Three-index conditions on a few orbitals: formaldonitrone (H₂CNHO) with its H1–C–N–O dihedral at 70°, (8e, 7o)

The model geometry is planar Cs, with these bond lengths in Å: C–N 1.30; N–O 1.24; C–H1 1.08; C–H2 1.08; N–H3 1.03. Angles: O–N–C 129°, H1–C–N 118°, H2–C–N 118°, H3–N–C 115°. Dihedral: H1–C–N–O 0°. From there the two halves turn rigidly about C–N, until the dihedral H1–C–N–O is 70°. H is the Coulomb Hamiltonian of 8 electrons in the 7 natural orbitals of a singlet CASSCF/def2-SVP solution, with 8 inner orbitals kept full. This finite model is defined by its integrals in double precision, and its lower bounds say nothing about the continuum.

Orbitals (main atomic weights):
1: σ(C–N); N 2p 33%, C 2p 29%, N 2s 22%
2: π(N–O); N 2p 54%, O 2p 38%
3: σ(N–O); O 2p 47%, N 2p 46%
4: mixed; C 2p 53%, O 2p 37%
5: π*(C–N, N–O); C 2p 38%, N 2p 30%, O 2p 29%
6: σ*(N–O); O 2p 35%, N 2p 26%, N 2s 22%
7: σ*(C–N); C 2p 32%, N 2p 29%, C 2s 21%

The determinant Φ with occupations |2222000⟩ lies at −168.5773 hartree. E is H's lowest singlet eigenvalue, in millihartree (mEh) from there, and −E will be called the correlation energy. On which orbitals must T1 and T2′ be imposed to mend the DQG lower bound?

Energy bounds are rounded outwards (lower ones down, upper ones up). The gaps and percentages that follow come from the printed numbers.

⟨H⟩ is linear in the one- and two-electron density matrices (the moments), so its minimum under conditions that every state obeys is a lower bound, here certified in interval arithmetic. The minimizing moments are called the optimum. With annihilators a, occupations n = a†a and their total N, ⟨B†B⟩ ≥ 0 for any linear combination B of monomials aa (D), a†a† (Q) or a†a (G). For aaa (T1) or a†aa (T2), the three-electron terms cancel in ⟨B†B + BB†⟩ ≥ 0. T2′ is ⟨B†B + CC†⟩ ≥ 0, where C is of type a†aa and B adds single annihilators to it. The moments are spin-invariant, and obey the sum rules ⟨X(N − 8)⟩ = ⟨XS_z⟩ = 0 for X = 1 or a†a.

Full CI (490 singlet functions) gives a state Ψ with the leading weights |2222000⟩ 0.837, |2220200⟩ 0.125, |2112110⟩ 0.0047, |2202020⟩ 0.0032, |1221101⟩ 0.0027, |2202110⟩ 0.0025 and occupations 1.984, 1.980, 1.967, 1.736, 0.287, 0.030, 0.016. Ψ proves E ≤ −142.759 and is numerically exact, so a lower bound's gap to that is its own slack. DQG gives E ≥ −153.83 in 0.5 s, a gap of 11.071 mEh, or 7.8% of the correlation energy.

Restricted to k orbitals, T1 and T2′ are matrices with one row for each operator, or k(2k² − k + 1) spin-adapted rows. The DQG optimum, with (uncertified) occupations 1.982, 1.974, 1.962, 1.728, 0.300, 0.035, 0.021, violates them by over 10⁻⁵ on 1 of the 21 pairs, 18 of the 35 triples and 35 of the 35 quadruples of orbitals. An eigenvalue is the least value of a condition's mean square over B with coefficients of norm 1. Each line below adds the conditions on one of the most violated sets to DQG, or on all sets of a size at once, as separate matrices.
orbitals | rows | lowest eigenvalue | E ≥ | DQG gap closed
{4,7} | 14 | −0.00086 | −153.82 | 0.1%
{2,4,7} | 48 | −0.0028 | −153.75 | 0.7%
{4,6,7} | 48 | −0.0026 | −153.73 | 0.9%
{2,3,6} | 48 | −0.0024 | −153.69 | 1.3%
{2,3,4,6} | 116 | −0.0050 | −153.43 | 3.6%
{2,4,6,7} | 116 | −0.0041 | −153.55 | 2.5%
{2,3,4,7} | 116 | −0.0038 | −153.68 | 1.4%
{2,3,5,6} | 116 | −0.0037 | −153.44 | 3.5%
all pairs | 294 | – | −153.82 | 0.1%
all triples | 1680 | – | −153.51 | 2.9%
all quadruples | 4060 | – | −152.24 | 14%

Now grow the best of those quadruples, 2 [π(N–O)], 3 [σ(N–O)], 4 [mixed] and 6 [σ*(N–O)], by adding each time the orbital that exposes the lowest eigenvalue. The DQG optimum violates T1 on the set. Take B₁ = a₆↑a₄↑a₃↑ and B₂ = a₆↑a₃↑a₂↑ (braces are anticommutators).
rounded mean of | Ψ | DQG
{B₁†, B₁} = n₃↑n₄↑n₆↑ + (1−n₃↑)(1−n₄↑)(1−n₆↑) = 1 − n₃↑ − n₄↑ − n₆↑ + n₃↑n₄↑ + n₃↑n₆↑ + n₄↑n₆↑ | 0.0034 | 0.0034
{B₂†, B₂} = n₂↑n₃↑n₆↑ + (1−n₂↑)(1−n₃↑)(1−n₆↑) | 0.0020 | 0.0005
{B₁†, B₂} = −[n₃↑n₆↑ − (1−n₃↑)(1−n₆↑)]a†₄↑a₂↑ = (1 − n₃↑ − n₆↑)a†₄↑a₂↑ | −0.0001 | −0.0018
In the last column the cross term's size exceeds the Cauchy–Schwarz limit √(0.0034×0.0005) = 0.0013. For B = B₁ + 2B₂, ⟨B†B + BB†⟩ = 0.0034 + 4×0.0005 − 4×0.0018 = −0.0018, against 0.0110 in Ψ.
The DQG optimum violates T2′ on the set. Take B₁ = a†₆↓a₆↑a₂↑, B₂ = a†₂↓a₃↑a₂↑ and B₃ = a†₆↓a₆↑a₃↑.
rounded mean of | Ψ | DQG
{B₁†, B₁} = n₂↑n₆↑(1−n₆↓) + (1−n₂↑)(1−n₆↑)n₆↓ = n₆↓ + n₂↑n₆↑ − n₂↑n₆↓ − n₆↑n₆↓ | 0.0075 | 0.0072
{B₂†, B₂} = n₂↑(1−n₂↓)n₃↑ + (1−n₂↑)n₂↓(1−n₃↑) | 0.0055 | 0.0037
{B₃†, B₃} = n₃↑n₆↑(1−n₆↓) + (1−n₃↑)(1−n₆↑)n₆↓ | 0.0037 | 0.0021
{B₁†, B₂} = [n₂↑ + (1−n₂↑)]a†₂↓a†₆↑a₆↓a₃↑ = a†₂↓a†₆↑a₆↓a₃↑ | 0.0030 | 0.0042
{B₁†, B₃} = [n₆↑(1−n₆↓) − (1−n₆↑)n₆↓]a†₂↑a₃↑ = (n₆↑ − n₆↓)a†₂↑a₃↑ | 0.0030 | 0.0042
{B₂†, B₃} = −[n₃↑ + (1−n₃↑)]a†₂↑a†₆↓a₆↑a₂↓ = −a†₂↑a†₆↓a₆↑a₂↓ | 0.0005 | −0.0003
For B = B₁ − B₂ − B₃, the last column gives ⟨B†B + BB†⟩ = 0.0072 + 0.0037 + 0.0021 − 2×0.0042 − 2×0.0042 − 2×0.0003 = −0.0044, against 0.0057 in Ψ. With 116 rows on {2,3,4,6} (0.6 s), E ≥ −153.43: 3.6% of the DQG gap is closed.

Adding orbital 1, 5 or 7 would expose an eigenvalue of −0.0024, −0.0055 or −0.0056, so 7 [σ*(C–N)] is next. The previous optimum violates T1 on the enlarged set. Take B₁ = a₇↑a₃↑a₂↑ and B₂ = a₆↑a₃↑a₂↑.
rounded mean of | Ψ | optimum
{B₁†, B₁} = n₂↑n₃↑n₇↑ + (1−n₂↑)(1−n₃↑)(1−n₇↑) = 1 − n₂↑ − n₃↑ − n₇↑ + n₂↑n₃↑ + n₂↑n₇↑ + n₃↑n₇↑ | 0.00738 | 0.00709
{B₂†, B₂} = n₂↑n₃↑n₆↑ + (1−n₂↑)(1−n₃↑)(1−n₆↑) | 0.00202 | 0.00095
{B₁†, B₂} = [n₂↑n₃↑ − (1−n₂↑)(1−n₃↑)]a†₇↑a₆↑ = −(1 − n₂↑ − n₃↑)a†₇↑a₆↑ | 0.00306 | 0.00304
In the last column the cross term's size exceeds the Cauchy–Schwarz limit √(0.00709×0.00095) = 0.00260. For B = B₁ − 2B₂, ⟨B†B + BB†⟩ = 0.00709 + 4×0.00095 − 4×0.00304 = −0.00127, against 0.00322 in Ψ.
The previous optimum violates T2′ on the enlarged set. Take B₁ = n₇↓a₇↑, B₂ = a₇↑, B₃ = a†₄↓a₇↓a₂↑ and B₄ = a†₄↓a₇↓a₄↑.
rounded mean of | Ψ | optimum
{B₁†, B₁} = n₇↑n₇↓ + (1−n₇↑)n₇↓ = n₇↓ | 0.0081 | 0.0103
B₂†B₂ = n₇↑ | 0.0081 | 0.0103
{B₃†, B₃} = n₂↑(1−n₄↓)n₇↓ + (1−n₂↑)n₄↓(1−n₇↓) | 0.0092 | 0.0097
{B₄†, B₄} = n₄↑(1−n₄↓)n₇↓ + (1−n₄↑)n₄↓(1−n₇↓) | 0.0037 | 0.0018
B₁†B₂ = n₇↑n₇↓ | 0.0040 | 0.0066
{B₁†, B₃} = a†₄↓a₇↓a₂↑a†₇↑a†₇↓a₇↓ = a†₄↓a†₇↑a₇↓a₂↑ | 0.0004 | 0.0010
{B₁†, B₄} = a†₄↓a₇↓a₄↑a†₇↑a†₇↓a₇↓ = a†₄↓a†₇↑a₇↓a₄↑ | 0.0005 | 0.0016
B₂†B₃ = a†₇↑a†₄↓a₇↓a₂↑ = −a†₄↓a†₇↑a₇↓a₂↑ | −0.0004 | −0.0010
B₂†B₄ = a†₇↑a†₄↓a₇↓a₄↑ = −a†₄↓a†₇↑a₇↓a₄↑ | −0.0005 | −0.0016
{B₃†, B₄} = [(1−n₄↓)n₇↓ − n₄↓(1−n₇↓)]a†₂↑a₄↑ = −(n₄↓ − n₇↓)a†₂↑a₄↑ | −0.0012 | −0.0032
For B = B₁ − B₂ − B₃ − 2B₄ and C = B₁ − B₃ − 2B₄, the last column gives ⟨B†B + CC†⟩ = 0.0103 + 0.0103 + 0.0097 + 4×0.0018 − 2×0.0066 − 2×0.0010 − 4×0.0016 − 2×0.0010 − 4×0.0016 − 4×0.0032 = −0.0053, against 0.0218 in Ψ. With 230 rows on {2,3,4,6,7} (1.1 s), E ≥ −152.52: 12% of the DQG gap is closed.

Adding orbital 1 or 5 would expose an eigenvalue of −0.0042 or −0.0067, so 5 [π*(C–N, N–O)] is next. The previous optimum violates T1 on the enlarged set. Take B₁ = a₅↑a₃↑a₂↑, B₂ = a₆↑a₄↑a₂↑, B₃ = a₇↑a₄↑a₂↑ and B₄ = a₅↑a₄↑a₂↑.
rounded mean of | Ψ | optimum
{B₁†, B₁} = n₂↑n₃↑n₅↑ + (1−n₂↑)(1−n₃↑)(1−n₅↑) = 1 − n₂↑ − n₃↑ − n₅↑ + n₂↑n₃↑ + n₂↑n₅↑ + n₃↑n₅↑ | 0.12972 | 0.13238
{B₂†, B₂} = n₂↑n₄↑n₆↑ + (1−n₂↑)(1−n₄↑)(1−n₆↑) | 0.00860 | 0.00815
{B₃†, B₃} = n₂↑n₄↑n₇↑ + (1−n₂↑)(1−n₄↑)(1−n₇↑) | 0.00586 | 0.00549
{B₄†, B₄} = n₂↑n₄↑n₅↑ + (1−n₂↑)(1−n₄↑)(1−n₅↑) | 0.00487 | 0.00526
{B₁†, B₂} = [n₂↑ + (1−n₂↑)]a†₃↑a†₅↑a₆↑a₄↑ = a†₃↑a†₅↑a₆↑a₄↑ | −0.00985 | −0.01158
{B₁†, B₃} = [n₂↑ + (1−n₂↑)]a†₃↑a†₅↑a₇↑a₄↑ = a†₃↑a†₅↑a₇↑a₄↑ | −0.00375 | −0.00502
{B₁†, B₄} = [n₂↑n₅↑ − (1−n₂↑)(1−n₅↑)]a†₃↑a₄↑ = −(1 − n₂↑ − n₅↑)a†₃↑a₄↑ | −0.00003 | −0.00091
{B₂†, B₃} = [n₂↑n₄↑ − (1−n₂↑)(1−n₄↑)]a†₆↑a₇↑ = −(1 − n₂↑ − n₄↑)a†₆↑a₇↑ | 0.00052 | 0.00036
{B₂†, B₄} = [n₂↑n₄↑ − (1−n₂↑)(1−n₄↑)]a†₆↑a₅↑ = −(1 − n₂↑ − n₄↑)a†₆↑a₅↑ | −0.00470 | −0.00569
{B₃†, B₄} = [n₂↑n₄↑ − (1−n₂↑)(1−n₄↑)]a†₇↑a₅↑ = −(1 − n₂↑ − n₄↑)a†₇↑a₅↑ | 0.00185 | 0.00255
For B = B₁ + 8B₂ − 4B₃ + 10B₄, the last column gives ⟨B†B + BB†⟩ = 0.13238 + 64×0.00815 + 16×0.00549 + 100×0.00526 − 16×0.01158 + 8×0.00502 − 20×0.00091 − 64×0.00036 − 160×0.00569 − 80×0.00255 = −0.03294, against 0.19940 in Ψ. With 402 rows on {2,3,4,5,6,7} (2.9 s), E ≥ −149.56: 39% of the DQG gap is closed.

Orbital 1 [σ(C–N)] comes last. The previous optimum violates T1 on the enlarged set. Take B₁ = a₇↑a₆↑a₂↑ and B₂ = a₇↑a₅↑a₁↑.
rounded mean of | Ψ | optimum
{B₁†, B₁} = n₂↑n₆↑n₇↑ + (1−n₂↑)(1−n₆↑)(1−n₇↑) = 1 − n₂↑ − n₆↑ − n₇↑ + n₂↑n₆↑ + n₂↑n₇↑ + n₆↑n₇↑ | 0.0051 | 0.0056
{B₂†, B₂} = n₁↑n₅↑n₇↑ + (1−n₁↑)(1−n₅↑)(1−n₇↑) | 0.0018 | 0.0011
{B₁†, B₂} = [n₇↑ + (1−n₇↑)]a†₂↑a†₆↑a₅↑a₁↑ = a†₂↑a†₆↑a₅↑a₁↑ | −0.0023 | −0.0030
In the last column the cross term's size exceeds the Cauchy–Schwarz limit √(0.0056×0.0011) = 0.0025. For B = B₁ + 2B₂, ⟨B†B + BB†⟩ = 0.0056 + 4×0.0011 − 4×0.0030 = −0.0020, against 0.0031 in Ψ.
The previous optimum violates T2′ on the enlarged set. Take B₁ = a†₁↓a₇↑a₂↑, B₂ = a†₂↓a₆↑a₁↑ and B₃ = a†₂↓a₇↑a₁↑, with {B₁†, B₂} = 0.
rounded mean of | Ψ | optimum
{B₁†, B₁} = (1−n₁↓)n₂↑n₇↑ + n₁↓(1−n₂↑)(1−n₇↑) = n₁↓ − n₁↓n₂↑ − n₁↓n₇↑ + n₂↑n₇↑ | 0.01185 | 0.01213
{B₂†, B₂} = n₁↑(1−n₂↓)n₆↑ + (1−n₁↑)n₂↓(1−n₆↑) | 0.00858 | 0.00764
{B₃†, B₃} = n₁↑(1−n₂↓)n₇↑ + (1−n₁↑)n₂↓(1−n₇↑) | 0.00231 | 0.00132
{B₁†, B₃} = −[n₇↑ + (1−n₇↑)]a†₂↑a†₂↓a₁↓a₁↑ = −a†₂↑a†₂↓a₁↓a₁↑ | −0.00116 | −0.00265
{B₂†, B₃} = [n₁↑(1−n₂↓) − (1−n₁↑)n₂↓]a†₆↑a₇↑ = (n₁↑ − n₂↓)a†₆↑a₇↑ | −0.00299 | −0.00279
For B = B₁ + B₂ + 4B₃, the last column gives ⟨B†B + BB†⟩ = 0.01213 + 0.00764 + 16×0.00132 − 8×0.00265 − 8×0.00279 = −0.00263, against 0.02419 in Ψ. With 644 rows on {1,2,3,4,5,6,7} (8.7 s), E ≥ −143.328: 95% of the DQG gap is closed, and 0.569 mEh (0.40% of the correlation energy) is left.

Leaving one orbital out loses part of the full gain, from DQG to T1 and T2′ on all orbitals:
orbital | occupation in Ψ | E ≥ | share of the full gain lost
1 [σ(C–N)] | 1.984 | −149.56 | 59%
2 [π(N–O)] | 1.980 | −150.85 | 72%
3 [σ(N–O)] | 1.967 | −150.98 | 73%
4 [mixed] | 1.736 | −149.44 | 58%
5 [π*(C–N, N–O)] | 0.287 | −149.51 | 59%
6 [σ*(N–O)] | 0.030 | −150.19 | 65%
7 [σ*(C–N)] | 0.016 | −149.57 | 59%